The order of the levels of a sum of two powers

In the continuum in three dimensions, H = −∇² + V(r) (ħ = 1, mass ½), with V(r) = √r − 1/r. A level's label starts with its number of radial nodes plus one. In what order do the lowest levels come, and how short a proof does each step have?

Bounds are rounded outwards (lower ones down, upper ones up), and each staircase's heights away from the curve that it bounds, sometimes with an extra margin. Gaps between levels come from the printed numbers.

At a fixed energy ε, w = √r times the radial function obeys w″ = Qw in the variable ln r, with Q = (ℓ + ½)² + r²(V − ε). By Sturm's theorem its zeros count the sector's levels below ε, and raising Q can only remove zeros. So a staircase above Q can prove that one level is below ε, and a staircase below Q that the next is above. The table lists consecutive levels from a validated integration, with the running number of states, not counting spin. It then gives the uncertified kinetic energy, the gap to the next level, between the middles of their intervals and relative to the lower one's kinetic energy, a separating ε, and the fewest steps found for the two staircases, with at most 60 each and round radii.

level | E between | states | ⟨T⟩ | gap | ε | steps
1s | 1.1275 and 1.1276 | 1 | 0.734 | 111% | 1.7 | 5 + 3
1p | 1.9413 and 1.9414 | 4 | 0.622 | 36% | 2.01 | 17 + 13
2s | 2.1630 and 2.1631 | 5 | 0.685 | 36% | 2.33 | 15 + 7
1d | 2.4065 and 2.4066 | 10 | 0.639 | 30% | 2.5 | 10 + 14
2p | 2.5961 and 2.5962 | 13 | 0.682 | 24% | 2.71 | 15 + 10
1f | 2.75808 and 2.75809 | 20 | 0.674 | 1.4% | – | none found
3s | 2.76777 and 2.76778 | 21 | 0.732 | 21% | 2.88 | 25 + 29
2d | 2.9210 and 2.9211 | 26 | 0.708 | 18% | 3.01 | 16 + 10
1g | 3.0494 and 3.0495 | 35 | 0.710 | – | – | –

Two of these pairs of staircases are written out below. On a step of height ±k², let a be k times its length in ln r. Then y = w′/w becomes k(y + k tanh a)/(k + y tanh a) for +k², and k(y − k tan a)/(k + y tan a) for −k². A finite first step starts w at y = k, and the last step adds a zero if it's entered with y < −k. A wall is an infinitely high step, which starts w at zero or ends the count. Each row gives the radius where a step ends, its height (proved in interval arithmetic), a, the new y and the zeros so far. The proof itself uses unrounded a and y.

For 1d < 2.5, Q = 6.25 − r − 2.5r² + r^(5/2), and a staircase above Q must give at least one zero:
r | height | a | y | zeros
1.55 | 6.26 | – | 2.502 | 0
2.15 | 1.69 | 0.4254 | 1.706 | 0
2.65 | −0.67 | 0.1711 | 1.150 | 0
3.1 | −2.52 | 0.2490 | 0.6304 | 0
3.6 | −3.95 | 0.2972 | 0.01978 | 0
5.1 | −5.13 | 0.7889 | −2.241 | 0
5.9 | −2.12 | 0.2122 | −3.822 | 0
7 | 6.4 | 0.4325 | −7.262 | 0
9.2 | 42.18 | 1.775 | 20.28 | 1
∞ | wall | – | – | 1

For 2p > 2.5, Q = 2.25 − r − 2.5r² + r^(5/2), and a staircase below Q must give at most one zero:
r | height | a | y | zeros
0.61 | 1 | – | 1.000 | 0
0.88 | 0.16 | 0.1466 | 0.7759 | 0
1.15 | −0.79 | 0.2378 | 0.4625 | 0
1.4 | −1.74 | 0.2595 | 0.1028 | 0
1.65 | −2.71 | 0.2705 | −0.3476 | 0
1.9 | −3.7 | 0.2714 | −0.9296 | 0
2.2 | −4.88 | 0.3239 | −1.946 | 0
2.65 | −6.53 | 0.4756 | −5.367 | 0
5.5 | −9.95 | 2.303 | −0.6430 | 1
6.1 | −7.94 | 0.2918 | −1.599 | 1
6.8 | −4.98 | 0.2424 | −2.614 | 1
7.6 | 0.42 | 0.07208 | −3.617 | 1
8.8 | 9.48 | 0.4514 | −4.601 | 1
∞ | 29.57 | – | k ≈ 5.438 | 1

For 2p < 2.71, Q = 2.25 − r − 2.71r² + r^(5/2), and a staircase above Q must give at least two zeros:
r | height | a | y | zeros
0.65 | 2.3 | – | 1.517 | 0
0.96 | 0.8 | 0.3488 | 1.158 | 0
1.3 | −0.3 | 0.1661 | 0.7873 | 0
1.55 | −1.7 | 0.2293 | 0.4233 | 0
1.85 | −2.8 | 0.2961 | −0.08091 | 0
2.1 | −4.2 | 0.2598 | −0.6322 | 0
2.5 | −5.4 | 0.4052 | −1.844 | 0
4 | −7.3 | 1.270 | 8.798 | 1
6 | −13.1 | 1.468 | −1.068 | 1
6.7 | −9.9 | 0.3472 | −2.516 | 1
7.3 | −5.4 | 0.1993 | −3.821 | 1
8 | 1.9 | 0.1262 | −5.596 | 1
9.1 | 18.6 | 0.5556 | −9.908 | 1
11.5 | 80.9 | 2.105 | 16.96 | 2
∞ | wall | – | – | 2

For 1f > 2.71, Q = 12.25 − r − 2.71r² + r^(5/2), and a staircase below Q must give no zeros:
r | height | a | y | zeros
2.2 | 4.11 | – | 2.027 | 0
2.75 | 1.54 | 0.2769 | 1.639 | 0
3.2 | −0.39 | 0.09464 | 1.265 | 0
3.6 | −1.89 | 0.1619 | 0.9043 | 0
4.1 | −3.37 | 0.2387 | 0.4085 | 0
6.3 | −4.61 | 0.9223 | −1.938 | 0
7.1 | −1.99 | 0.1686 | −2.843 | 0
8 | 2.86 | 0.2018 | −3.768 | 0
9.5 | 11.82 | 0.5908 | −4.645 | 0
∞ | 36.34 | – | k ≈ 6.028 | 0